Onsager's bound with moving nuclei: two of charge 4 and mass 1, with three of charge −1

In the 3D continuum and in atomic units, two particles of mass 1 and charge 4 and three of mass 1 and charge −1 interact by Coulomb forces alone. No exchange symmetry is imposed. Bound E, the bottom of the spectrum at zero total momentum.

Final and intermediate bounds are rounded outwards (lower ones down, upper ones up), with their coefficients rounded in the safe direction. Gaps come from the printed bounds.

1. Equal shares. Drop the repulsions, and let each particle split its kinetic energy equally among its attractive pairs. Each of the 6 pairs is a hydrogen atom, ak² − 4/r ≥ −16/(4a), where k is conjugate to r and a = 1/6 + 1/4 = 5/12. So E ≥ −96/(4·(5/12)) = −57.6.

2. Tuned shares. Write the momenta as Q/2 + uᵢ for the positive particles and −Q/3 + vⱼ for the negative ones, where Σ uᵢ = Σ vⱼ = 0. Let S = Σ uᵢ² and S′ = Σ vⱼ². The commutators of rᵢⱼ with uᵢ, −vⱼ and Q are 1/2, 2/3 and 1 times the canonical one. The kinetic energy is S/2 + S′/2 + 5Q²/12. Since (1/2)·0.51 + (2/3)·0.624 + 0.329 = 1, k = 0.51uᵢ − 0.624vⱼ + 0.329Q is conjugate to rᵢⱼ, and Σ k² ≤ 0.7803S + 0.77876S′ + 0.64945Q². With a = 0.640, aΣ k² is at most the kinetic energy, term by term, so E ≥ −96/(4·0.640) = −37.5.

3. Onsager's argument. Split 1/r = w + s with s = δ/(e^(δr) − 1). At wavenumber cδ, w's Fourier transform is proportional to 1/c² − Σ 2n/(n² + c²)², which is positive (Mathieu). So Σ qᵢqⱼw ≥ 0 with i = j included, and w(0) = δ/2. The w terms of all pairs are at least −(2·16 + 3)δ/4. Of the s terms keep only the attractions, with the last step's a and Hulthén's ak² − 4s ≥ −(4 − aδ)²/(4a):
E ≥ −6(4 − 0.640δ)²/(4·0.640) − 35δ/4 ≥ −37.5 + 13δ/4 − 0.96δ². At δ = 1.7, E ≥ −34.75.

4. A trial state. Form two separate atoms. In a product of e^(−ζr) about a nucleus, the recoil's cross terms vanish, and the reduced mass is 1/2. Each pair repels by 5ζ/8.
With one particle attached, the energy ζ² − 4ζ is −4 at ζ = 2.
With two particles attached, the energy 2ζ² − 8ζ + 5ζ/8 is −3481/512 at ζ = 59/32.
So E ≤ −4 − 3481/512 = −5529/512 ≤ −10.79.

Result: −34.75 ≤ E ≤ −10.79. Relative to the trial state's total binding, 10.79, the gaps are 434% (equal shares), 248% (tuned shares) and 222% (Onsager).

Second case. Two particles of mass 2 and charge 4 and three of mass 1 and charge −1 interact by Coulomb forces alone.

1. Equal shares. Each of the 6 pairs is a hydrogen atom, ak² − 4/r ≥ −16/(4a), where k is conjugate to r and a = 1/12 + 1/4 = 1/3. So E ≥ −96/(4·(1/3)) = −72.

2. Tuned shares. The kinetic energy is S/4 + S′/2 + 7Q²/24. Since (1/2)·0.413 + (2/3)·0.716 + 1897/6000 = 1, k = 0.413uᵢ − 0.716vⱼ + (1897/6000)Q is conjugate to rᵢⱼ, and Σ k² ≤ 0.51171S + 1.0254S′ + 0.59977Q². With a = 0.486, aΣ k² is at most the kinetic energy, term by term, so E ≥ −96/(4·0.486) = −4000/81 ≥ −49.39.

3. Onsager's argument. The w terms of all pairs are at least −(2·16 + 3)δ/4.
E ≥ −6(4 − 0.486δ)²/(4·0.486) − 35δ/4 ≥ −49.39 + 13δ/4 − 0.729δ². At δ = 2.2, E ≥ −45.77.

4. A trial state. Form two separate atoms. In a product of e^(−ζr) about a nucleus, the recoil's cross terms vanish, and the reduced mass is 2/3. Each pair repels by 5ζ/8.
With one particle attached, the energy 3ζ²/4 − 4ζ is −16/3 at ζ = 8/3.
With two particles attached, the energy 3ζ²/2 − 8ζ + 5ζ/8 is −3481/384 at ζ = 59/24.
So E ≤ −16/3 − 3481/384 = −1843/128 ≤ −14.39.

Result: −45.77 ≤ E ≤ −14.39. Relative to the trial state's total binding, 14.39, the gaps are 400% (equal shares), 243% (tuned shares) and 218% (Onsager).